The S–Li midpoint density in HSLi from energy bounds alone

HSLi lies in the yz plane, with z pointing from S to Li and H on the +y side. It has S–H = 1.36 Å, S–Li = 2.14 Å and ∠HSLi = 94°. Ĥ is the Coulomb Hamiltonian of 8 electrons (12 more are frozen) in 7 orbitals: 6a′² 7a′² 8a′² 2a″² of Hartree–Fock (RHF) in cc-pVDZ, and the span of their 3 most occupied MP2 natural virtuals. Its rounded integrals define a finite-basis problem, not the continuum one. Energies are in mEh, with totals counted from E(RHF) = −405.603 Eh. The Fock levels are 6a′ −857 (74% on S), 7a′ −457 (66% on S), 8a′ −329 (94% on S), 2a″ −301 (92% on S), 9a′ 423 (50% on H), 3a″ 551 and 10a′ 598. Percentages are uncertified weights of orbitals on atoms and, below, of vectors in excitations i → a of the RHF determinant (only the largest are listed).

ψ is the lowest of 260 ¹A′ states (in Cs), and A is the S–Li midpoint density, the density of all electrons halfway between those nuclei (in a₀⁻³). Operators are projected on these states. Enclose ⟨A⟩ in ψ from the concavity of the lowest energy of Ĥ + λA, using a sharp floor under the second level and these trial states, found anew at each λ in fixed orbitals: Ritz vectors in the Hartree–Fock determinant's Krylov spaces. Bounds are rounded outwards. Widths are taken from the printed bounds; other table entries, intermediate steps and diagnostics use unrounded values.

As exceptions, the worked example's bounds on ⟨A⟩, its δ, each λ* and ratios quoted in the text come from the printed numbers. The Ritz bound U is rounded up, and Temple's L down.

Shell by shell, RHF gives 0.00048 (frozen electrons) + 2×0.00849 (6a′) + 2×0.00492 (7a′) + 2×0.02676 (8a′) ≈ 0.0808. A's spectrum lies between A₋ = 0.0004 and A₊ = 0.0921. With ψ as a trial state, the lowest ¹A′ level of Ĥ + λ(A − 0.081) obeys E₀(λ) ≤ E₀(0) + λ(⟨A⟩ − 0.081). So ⟨A⟩ is enclosed by a Ritz bound U ≥ E₀(0) and Temple's L = E − σ²/(β − E) ≤ E₀(±λ), where E and σ are a trial state's mean energy and spread. β is the second level (at λ = 0, 93% 8a′ → 9a′) rounded down, and is proved by an untimed Cholesky factorization after lifting the lowest state. λ is in mEh per a₀⁻³.

Krylov 4 (4 functions) has U = −45.764. At λ = 500, L = −46.1718 − 14.329²/(362 + 46.1718) ≈ −46.675, so ⟨A⟩ ≥ 0.081 + (−46.675 + 45.764)/500 ≈ 0.0791. At λ = −1000, L = −45.9420 − 15.997²/(395 + 45.9420) ≈ −46.523, so ⟨A⟩ ≤ 0.081 + (−45.764 + 46.523)/1000 ≈ 0.0818.
λ | E | σ | β | L | ⟨A⟩
−5000 | −57.646 | 33.4 | 452 | −59.834 | ≤ 0.0839
−2000 | −47.344 | 21.1 | 414 | −48.311 | ≤ 0.0823
−1000 | −45.942 | 16.0 | 395 | −46.523 | ≤ 0.0818
−500 | −45.694 | 14.2 | 385 | −46.162 | ≤ 0.0818
−200 | −45.697 | 13.6 | 378 | −46.135 | ≤ 0.0829
0 | −45.765 | 13.5 | 374 | −46.199 | –
100 | −45.819 | 13.5 | 371 | −46.259 | ≥ 0.0760
200 | −45.886 | 13.6 | 369 | −46.335 | ≥ 0.0781
500 | −46.172 | 14.3 | 362 | −46.675 | ≥ 0.0791
1000 | −46.938 | 16.8 | 350 | −47.646 | ≥ 0.0791
2000 | −49.689 | 25.4 | 324 | −51.420 | ≥ 0.0781

Summed over excited states, the uncertified curvature −E₀″(0) is χ = 2×0.0149²/420 (93% 8a′ → 9a′) + 2×0.00857²/720 (50% 7a′ → 10a′) + 2×0.00794²/781 (27% 6a′ → 9a′) + … ≈ 1.56×10⁻⁶. If the uncertainty δ = U − L(0) = 0.435 and χ stayed constant, ±λ would give a width of 2δ/λ + χλ, which is least, 0.0023, at λ* = √(0.870/(1.56×10⁻⁶)) ≈ 750. Of the actual 0.0027, rounding aside, about 45% comes from the errors of L, 44% from curvature and the rest from the error of U.

For each trial space, trying round λ in a range set by λ*, the excitation gap and A's spread, and with the width in units of 0.000320, the distance from RHF's 0.080833 to the uncertified true 0.080513:
trial | dimension | ms each | δ | λ* | best λ tried | lower | upper | width
RHF | 1 | <0.1 | 180 | 15000 | 5000, −10000 | 0.014 | A₊ | 240
Krylov 2 | 2 | 0.3 | 14 | 4200 | 2000, −5000 | 0.070 | 0.087 | 53
Krylov 4 | 4 | 0.6 | 0.43 | 750 | 500, −1000 | 0.0791 | 0.0818 | 8.4
Krylov 6 | 6 | 0.9 | 0.016 | 140 | 100, −200 | 0.08026 | 0.08075 | 1.5
Krylov 8 | 8 | 1 | 0.0017 | 47 | ±50 | 0.08043 | 0.08059 | 0.50

From Krylov 4 to Krylov 8, δ shrinks 250-fold and the width 17-fold. The RHF value, 0.080833, is first excluded by Krylov 6, and Krylov 8 proves that correlation in this space lowers ⟨A⟩ by 0.00024 to 0.00041 a₀⁻³. Of the uncertified shift, −0.000320, changes of occupation (chiefly 7a′ −0.025, 8a′ −0.021, 9a′ +0.029, 3a″ +0.018 and 10a′ +0.017) supply −0.000569. The other 0.000249 is off-diagonal, A_pq times the density matrix, with its largest terms from 7a′–8a′ (2×0.0115×0.00521 ≈ 0.00012), 6a′–9a′ (2×0.00619×0.00889 ≈ 0.00011) and 8a′–10a′ (2×0.00539×0.00953 ≈ 0.00010).

Varying ∠HSLi, with new orbitals but λ kept near its best value above, Krylov 8 gives:
∠HSLi | RHF value | β − U | δ | λ | lower | upper
90° | 0.0804 | 419 | 0.0018 | ±50 | 0.08007 | 0.08025
94° | 0.08083 | 420 | 0.0017 | ±50 | 0.08043 | 0.08059
120° | 0.07685 | 407 | 0.0015 | ±100 | 0.076434 | 0.076517
140° | 0.06794 | 391 | 0.0010 | ±20 | 0.06787 | 0.06807
160° | 0.05894 | 382 | 0.00043 | ±20 | 0.05921 | 0.05939

So ⟨A⟩ is higher at 94° than at any other value shown.